Classical Heisenberg spins on the fcc lattice, with J₁, J₂, J₃, J₄ and J₆

The infinite fcc lattice consists of the integer points (x, y, z) with x + y + z even, with metric R² = x² + y² + z². Each site has a classical unit vector S in three dimensions, and H = Σ J Sᵢ·Sⱼ, counting each pair once, with couplings labelled by symmetry class.

class | R² | example | pairs per site
1 | 2 | (0,0,0) to (1,1,0) | 6
2 | 4 | (0,0,0) to (2,0,0) | 3
3 | 6 | (0,0,0) to (2,1,1) | 12
4 | 8 | (0,0,0) to (2,2,0) | 6
6 | 12 | (0,0,0) to (2,2,2) | 4

Bound the ground-state energy per site, E₀, for (J₁, J₂, J₃, J₄, J₆) = (6, 2, −2, −1, −1), (6, −1, 1, 1, −1), (8, 2, 3, −3, 6) and (−4, 2, 1, −1, −1).

Lower bounds given as decimals are rounded down. The field that saturates the spins is rounded up, and gaps come from the printed bounds.

The Luttinger–Tisza method relaxes |S| = 1 on every site to ⟨|S|²⟩ = 1 on average. The energy is then a quadratic form in Fourier modes, so E₀ ≥ min λ(k), where λ is Λ = ½ Σ J e^(ik·r), summed over the separations r. Here k·r = ux + vy + wz.
Λ = 2J₁(cos u cos v + cos u cos w + cos v cos w) + J₂(cos 2u + cos 2v + cos 2w) + 4J₃(cos 2u cos v cos w + cos u cos 2v cos w + cos u cos v cos 2w) + 2J₄(cos 2u cos 2v + cos 2u cos 2w + cos 2v cos 2w) + 4J₆ cos 2u cos 2v cos 2w

Symmetric points of the zone give:
k₁ = (0°, 0°, 0°): 6J₁ + 3J₂ + 12J₃ + 6J₄ + 4J₆
k₂ = (180°, 0°, 0°): 3J₂ + 6J₄ + 4J₆ − 2J₁ − 4J₃
k₃ = (180°, 90°, 0°): J₂ + 4J₃ − 2J₁ − 2J₄ − 4J₆
k₄ = (90°, 90°, 90°): 6J₄ − 3J₂ − 4J₆

For (6, 2, −2, −1, −1), in terms of each class's mean C = ⟨Sᵢ·Sⱼ⟩, the energy per site is E = 36C₁ + 6C₂ − 24C₃ − 6C₄ − 4C₆ ≥ −76. A squared sum of the spins a, b, c, … of a cluster is never negative, and averaging it over the cluster's symmetry images constrains these means. Brackets give the classes of its pairs. Elaborate squares can do better than simple ones, but are listed only where they match the best bound from λ.
On the 5-site cluster a (0,0,0), b (1,1,0), c (1,0,1), d (0,1,1), e (2,2,2) [ab, ac, ad, bc, bd, cd in class 1; be, ce, de in 3; ae in 6], L₁ = ⟨|a + b + c + d − e|²⟩ = 5 + 12C₁ − 6C₃ − 2C₆ ≥ 0.
On the regular octahedron a (1,0,−1), b (1,−1,0), c (0,0,0), d (2,0,0), e (1,1,0), f (1,0,1) [ab, ac, ad, ae, bc, bd, bf, ce, cf, de, df, ef in 1; af, be, cd in 2], ⟨|a + b + c + d + e + f|²⟩ = 6 + 24C₁ + 6C₂, so L₂ = 1 + 4C₁ + C₂ ≥ 0.
On a (0,0,0), b (2,0,0), c (0,2,0), d (2,2,0), e (1,1,2) [ab, ac, bd, cd in 2; ae, be, ce, de in 3; ad, bc in 4], L₃ = ⟨|a + b + c + d − e|²⟩ = 5 + 8C₂ − 8C₃ + 4C₄ ≥ 0.
On the octahedron a (1,0,−1), b (0,1,−1), c (0,0,0), d (2,2,0), e (2,1,1), f (1,2,1) [ab, ac, bc, de, df, ef in 1; ad, ae, bd, bf, ce, cf in 3; af, be, cd in 4], ⟨|a + b + c − d − e − f|²⟩ = 6 + 12C₁ − 12C₃ − 6C₄, so L₄ = 1 + 2C₁ − 2C₃ − C₄ ≥ 0.
On a (1,1,0), b (0,2,0), c (2,2,0), d (1,0,1), e (0,0,2), f (2,0,2) [ab, ac, ad, de, df in 1; bc, ef in 2; ae, af, bd, cd in 3; be, cf in 4; bf, ce in 6], ⟨|d + e + f − a − b − c|²⟩ = 6 + 6C₁ + 4C₂ − 8C₃ − 4C₄ − 4C₆, so L₅ = 3 + 3C₁ + 2C₂ − 4C₃ − 2C₄ − 2C₆ ≥ 0. So E + 35/2 = (6/5)L₁ + 2L₂ + (3/10)L₃ + (28/5)L₄ + (4/5)L₅ ≥ 0.
In floating point, λ = 8, −8, −12, −8 at the symmetric points. A numerical search suggests the line k = (q, q, 0). Along it, with t = cos q, λ = −24t⁴ − 32t³ + 28t² + 40t − 4, which is least at t = −1/2. The least found is −29/2, at k = (120°, 120°, 0°). A grid of N steps along each reciprocal period misses at most B(2π/N)²/8, where B sums bounds on Λ's second derivatives in those phases. With B = 252, the grids N = 8, 64, 8192 (refined only where needed, in interval arithmetic) have the least λ = −13.3848, −14.4768, −14.5000, and so prove E₀ ≥ −32.9, −14.79, −14.5001, in 1 s.
Coplanar spins at azimuth k·r on the site at r, with k = (120°, 120°, 0°), all at polar angle 90° (as whenever none is given), have C = (−1/4, 0, 1/4, −1/4, 1/4) and E = −29/2. So −14.5001 ≤ E₀ ≤ −29/2. Relative to the size of the upper bound, the gaps were 424% (bonds), 21% (squares) and 0.00069% (Luttinger–Tisza, all from the grid and rounding). The lower bound used only ⟨|S|²⟩ = 1, so it holds for every mode. The uniform mode has eigenvalue 8, so at magnetization M, E ≥ −14.5001 + 22.5001M², and a field h ≥ 45.01, which adds −hM, saturates the spins.

For (6, −1, 1, 1, −1), E = 36C₁ − 3C₂ + 12C₃ + 6C₄ − 4C₆ ≥ −61.
On a (0,−1,−1), b (0,0,0), c (2,0,0), d (1,1,0), e (1,0,1) [ab, bd, be, cd, ce, de in 1; bc in 2; ac, ad, ae in 3], ⟨|2a + b + c + 2d + 2e|²⟩ = 14 + 28C₁ + 2C₂ + 20C₃, so L₆ = 7 + 14C₁ + C₂ + 10C₃ ≥ 0.
On the octahedron a (0,0,0), b (0,2,0), c (2,2,0), d (0,0,2), e (2,0,2), f (2,2,2) [ab, ad, bc, cf, de, ef in 2; ac, ae, bd, bf, ce, df in 4; af, be, cd in 6], ⟨|b + d + f − a − c − e|²⟩ = 6 − 12C₂ + 12C₄ − 6C₆, so L₇ = 1 − 2C₂ + 2C₄ − C₆ ≥ 0.
On the octahedron a (0,0,0), b (2,0,0), c (1,1,0), d (1,0,1), e (0,1,1), f (2,1,1) [ac, ad, ae, bc, bd, bf, cd, ce, cf, de, df in 1; ab, ef in 2; af, be in 3], ⟨|a + b + 2c + 2d + e + f|²⟩ = 12 + 44C₁ + 4C₂ + 4C₃, so L₈ = 3 + 11C₁ + C₂ + C₃ ≥ 0. So E + 17 = L₆ + 3L₇ + 2L₈ + (1 − C₆) ≥ 0.
Here λ = 47, −17, −7, 13 at the symmetric points. The least found is −17, at k₂.
Collinear spins with k = (180°, 0°, 0°) have C = (−1/3, 1, −1/3, 1, 1) and E = −17. So E₀ = −17. The gaps were 259% (bonds) and 0 (squares).

For (8, 2, 3, −3, 6), E = 48C₁ + 6C₂ + 36C₃ − 18C₄ + 24C₆ ≥ −132.
On the rectangle a (0,0,0), b (2,2,0), c (0,0,2), d (2,2,2) [ac, bd in 2; ab, cd in 4; ad, bc in 6], ⟨|a − b − c + d|²⟩ = 4 − 4C₂ − 4C₄ + 4C₆, so L₉ = 1 − C₂ − C₄ + C₆ ≥ 0.
On a (0,0,0), b (2,0,0), c (1,1,0), d (0,−1,1), e (2,−1,1), f (1,1,2) [ac, ad, bc, be in 1; ab, cf, de in 2; ae, af, bd, bf, cd, ce, df, ef in 3], ⟨|a + b + c + d + e + f|²⟩ = 6 + 8C₁ + 6C₂ + 16C₃, so L₁₀ = 3 + 4C₁ + 3C₂ + 8C₃ ≥ 0. So E + 48 = (15/2)L₂ + 15L₉ + (9/2)L₁₀ + 3(1 − C₄) + 9(1 + C₆) ≥ 0.
Here λ = 96, −16, −20, −48 at the symmetric points. The least found is −48, at k₄.
Collinear spins with k = (90°, 90°, 90°) have C = (0, −1, 0, 1, −1) and E = −48. So E₀ = −48. The gaps were 175% (bonds) and 0 (squares).

For (−4, 2, 1, −1, −1), E = −24C₁ + 6C₂ + 12C₃ − 6C₄ − 4C₆ ≥ −52.
On the rectangle a (0,1,−1), b (0,0,0), c (2,2,0), d (2,1,1) [ab, cd in 1; ac, bd in 3; ad, bc in 4], ⟨|b + d − a − c|²⟩ = 4 − 4C₁ + 4C₃ − 4C₄, so L₁₁ = 1 − C₁ + C₃ − C₄ ≥ 0.
On the sites of L₉, ⟨|a − b + c − d|²⟩ = 4 + 4C₂ − 4C₄ − 4C₆, so L₁₂ = 1 + C₂ − C₄ − C₆ ≥ 0.
On the tetrahedron a (1,1,0), b (2,2,0), c (1,0,1), d (0,0,2) [ab, ac, cd in 1; ad, bc in 3; bd in 6], ⟨|b + c − a − d|²⟩ = 4 − 6C₁ + 4C₃ − 2C₆, so L₁₃ = 2 − 3C₁ + 2C₃ − C₆ ≥ 0.
On a (−1,1,0), b (1,1,0), c (0,2,0), d (−1,0,1), e (1,0,1), f (0,0,2) [ac, ad, bc, be, df, ef in 1; ab, de in 2; ae, af, bd, bf, cd, ce in 3; cf in 4], ⟨|c + d + e − a − b − f|²⟩ = 6 − 12C₁ + 4C₂ + 4C₃ − 2C₄, so L₁₄ = 3 − 6C₁ + 2C₂ + 2C₃ − C₄ ≥ 0. So E + 16 = (12/5)L₁₁ + (6/5)L₁₂ + (12/5)L₁₃ + (12/5)L₁₄ + (2/5)(1 − C₆) ≥ 0.
Here λ = −16, 0, 20, −8 at the symmetric points. The least found is −16, at k₁.
Collinear spins with k = (0°, 0°, 0°) have C = (1, 1, 1, 1, 1) and E = −16. So E₀ = −16. The gaps were 225% (bonds) and 0 (squares).